Four particles with springs and Coulomb repulsion in two dimensions: the lowest level of each permutation symmetry

Four particles of equal mass move in the two-dimensional continuum at zero total momentum, with H = Σpᵢ²/2m + Σv(rᵢⱼ) over 6 pairs and v(r) = r² + 3/r. Units are ħ = m = 1. Functions of their positions are sorted by Young diagrams, from the symmetric [4] to the antisymmetric [1,1,1,1]. Bound the bottom E of the spectrum for each diagram. Which orderings follow?

Bounds are rounded outwards (lower ones down, upper ones up). Gaps come from the printed numbers.

Pairs. At zero total momentum H is the sum over pairs of ap² + v with a = 2/4 (Hall–Post), so an even pair is above that operator's lowest even level, and an odd pair above its lowest odd one. These are at least 5.126 and 5.541. On average, even pairs outnumber odd ones by the diagram's content, Σ(column − row).
Stars. H is also half the sum, over each choice of a central particle, of the others moving independently around it in ap² + v with a = 1/3 (Lévy-Leblond). They must fill its levels as if each column of the diagram were one kind of fermion. Let Fₙ be the sum of the lowest n states; labels such as 1p count the levels within a partial wave. A column of length n then contributes [(4 − n)Fₙ + nFₙ₋₁]/2. The lowest states are at or above 4.913 (1s) and 5.189 (1p ×2).
diagram | content | even, odd pairs | pairs: E ≥
[4] | 6 | 6, 0 | 30.75
[3,1] | 2 | 4, 2 | 31.58
[2,2] | 0 | 3, 3 | 32.00
[2,1,1] | −2 | 2, 4 | 32.41
[1,1,1,1] | −6 | 0, 6 | 33.24
Stars beat pairs for none of these; for [1,1,1,1] they give 2 F₃ ≥ 30.58.

Upper bounds come from one determinant for each column, a product that has exactly that symmetry because the columns fill nested sets of oscillator orbitals, the lowest being exp(−r²/2s), filled in the order x, y, xx, xy, …. With Q quanta, their internal kinetic energy is (Q + 3)/2s, and their potential energy is a sum of Talmi integrals Iₖ, the means of v in the densities r²ᵏ exp(−r²/2s). As v is convex in r², any tangent α + λr² lies below it, and that solvable problem bounds E from the same side (envelope theory). The gap to the best lower bound is relative to the trial state's kinetic energy.
diagram | Q | ⟨V⟩ | s | E ≤ | envelope: E ≥ | gap
[4] | 0 | 6I₀ | 1.04 | 36.05 | 25.69 | 367%
[3,1] | 1 | 4I₀ + 2I₁ | 0.808 | 36.32 | 27.14 | 191%
[2,2] | 2 | (11/4)I₀ + (5/2)I₁ + (3/4)I₂ | 0.675 | 36.80 | 28.83 | 130%
[2,1,1] | 2 | 2I₀ + 4I₁ | 0.655 | 35.50 | 28.83 | 81%
[1,1,1,1] | 4 | (25/4)I₁ − (5/2)I₂ + (9/4)I₃ | 0.514 | 36.37 | 32.75 | 46%

What follows. The bounds order 0 of the 10 pairs of diagrams.